Critical couplings of the well e^(−r) + r e^(−4r), from Birman–Schwinger traces

In the continuum in three dimensions, H = −∇² − g v(r) (ħ = 1, mass ½), with v(r) = e^(−r) + r e^(−4r). Bound states with ℓ = 0 appear at couplings g₁ < g₂ < …. Bound the first two from the sums Tₙ = Σⱼ gⱼ⁻ⁿ, then repeat for v multiplied by e^(−r) and for v multiplied by r.

Bounds are rounded outwards (lower ones down, upper ones up). Percentages come from the printed numbers.

At zero energy the reduced radial function obeys f″ = −g v f. Starting from f(∞) = 1, it is regular when the Jost function D(g) = f(0) vanishes. In f = Σ(−g)ⁿfₙ, with f₀ = 1, each fₙ₊₁ is v fₙ integrated twice from infinity. With D = Σ(−g)ⁿdₙ:

v f₀ = e^(−r) + r e^(−4r)
f₁ = e^(−r) + (1/32 + r/16)e^(−4r)
d₁ = 1 + 1/32 = 33/32 = 1.03125
v f₁ = e^(−2r) + (1/32 + 17r/16)e^(−5r) + (r/32 + r²/16)e^(−8r)
f₂ = e^(−2r)/4 + (73/4000 + 17r/400)e^(−5r) + (7/32768 + r/1024 + r²/1024)e^(−8r)
d₂ = 1/4 + 73/4000 + 7/32768 = 1099627/4096000 ≈ 0.2684636
d₃ ≈ 0.03108882, d₄ ≈ 0.002024838, d₅ ≈ 0.00008438143

Decimals are shown rounded, and later steps use unrounded values. D is the determinant Π(1 − g/gⱼ) of a positive kernel, so T₁ = d₁, T₂ = d₁T₁ − 2d₂, and so on by Newton's identities:

T₂ = 1089/1024 − 1099627/2048000 = 1078373/2048000 ≈ 0.5265493
T₃ = 35586309/65536000 − 36287691/131072000 + 2970583369/31850496000 ≈ 0.3594173
T₄ ≈ 0.3706491 − 0.1413593 + 0.03206035 − 0.008099353 ≈ 0.2532508
T₅ ≈ 0.1793780

Positivity means Tₙ^(−1/n) < g₁ < Tₙ₋₁/Tₙ. By Bonferroni's inequalities, the first zero of D cut off at order n is a lower bound for odd n and an upper one for even n. A validated node count gives 1.4101660 < g₁ < 1.4101661, and brackets give each printed bound's relative error, from the middle of that interval.

n | Tₙ^(−1/n) | Tₙ₋₁/Tₙ | zero at order n
1 | 0.96 (32%) | none | 0.96 (32%)
2 | 1.378 (2.3%) | 1.96 (39%) | none
3 | 1.4064 (0.27%) | 1.466 (4.0%) | 1.393 (1.2%)
4 | 1.40965 (0.037%) | 1.4193 (0.65%) | 1.4113 (0.080%)
5 | 1.410087 (0.0056%) | 1.4119 (0.12%) | 1.410123 (0.0031%)

Four traces also define a 2×2 Ritz problem, (T₁ − gT₂)(T₃ − gT₄) = (T₂ − gT₃)², or g² − 17.25297g + 22.40651 = 0. Its roots G₁ ≈ 1.41471 and G₂ ≈ 15.838 give g₁ ≤ 1.4148, 2.0 times closer than T₃/T₄, and g₂ ≤ 15.84. Taking G₂⁻⁴ ≈ 0.0000159 out of T₄ raises that trace's bound from 1.409653 to g₁ ≥ 1.409675, which removes 4.3% of its error. Taking G₁⁻² ≈ 0.49965 out of T₂ gives g₂ ≥ 6.09, which is 16% below the node count's g₂ ≈ 7.2725.

For v multiplied by e^(−r):
v f₀ = e^(−2r) + r e^(−5r)
f₁ = e^(−2r)/4 + (2/125 + r/25)e^(−5r)
d₁ = 1/4 + 2/125 = 133/500 = 0.266
v f₁ = e^(−4r)/4 + (2/125 + 29r/100)e^(−7r) + (2r/125 + r²/25)e^(−10r)
f₂ = e^(−4r)/64 + (173/85750 + 29r/4900)e^(−7r) + (7/125000 + r/3125 + r²/2500)e^(−10r)
d₂ = 1/64 + 173/85750 + 7/125000 = 6070583/343000000 ≈ 0.01769849
d₃ ≈ 0.0005230453, d₄ ≈ 8.690876×10⁻⁶
T₂ = 17689/250000 − 6070583/171500000 = 6064071/171500000 ≈ 0.03535901
T₃ ≈ 0.009405498 − 0.004707799 + 0.001569136 ≈ 0.006266835
T₄ ≈ 0.001666978 − 0.0006258013 + 0.0001391300 − 0.00003476350 ≈ 0.001145543
Then g² − 67.46834g + 338.2272 = 0, so 5.4356 ≤ g₁ ≤ 5.455 and, from T₂, 23.9 ≤ g₂ ≤ 62.1.

For v multiplied by r:
v f₀ = r e^(−r) + r²e^(−4r)
f₁ = (2 + r)e^(−r) + (3/128 + r/16 + r²/16)e^(−4r)
d₁ = 2 + 3/128 = 259/128 ≈ 2.023438
v f₁ = (2r + r²)e^(−2r) + (3r/128 + 33r²/16 + 17r³/16)e^(−5r) + (3r²/128 + r³/16 + r⁴/16)e^(−8r)
f₂ = (7/8 + r + r²/4)e^(−2r) + (5667/200000 + 7803r/80000 + 267r²/2000 + 17r³/400)e^(−5r) + (57/524288 + 21r/32768 + 27r²/16384 + r³/512 + r⁴/1024)e^(−8r)
d₂ = 7/8 + 5667/200000 + 57/524288 ≈ 0.9034437
d₃ ≈ 0.1727003, d₄ ≈ 0.01823887
T₂ = 67081/16384 − 1480202189/819200000 ≈ 2.287412
T₃ ≈ 4.628435 − 1.828062 + 0.5181010 ≈ 3.318474
T₄ ≈ 6.714725 − 2.066548 + 0.3494483 − 0.07295547 ≈ 4.924670
Then g² − 9.402970g + 5.871683 = 0, so 0.67128 ≤ g₁ ≤ 0.6726 and, from T₂, 3.61 ≤ g₂ ≤ 8.74.

In these two cases node counts give g₁ ≈ 5.4374 and 0.67139, and g₂ ≈ 28.554 and 4.2197, so g₂/g₁ goes from 5.16 to 5.25 and 6.29. Bargmann's 1/T₁ now falls short of g₁ by 31% and 26%, and T₂^(−1/2) by 2.2% and 1.5%.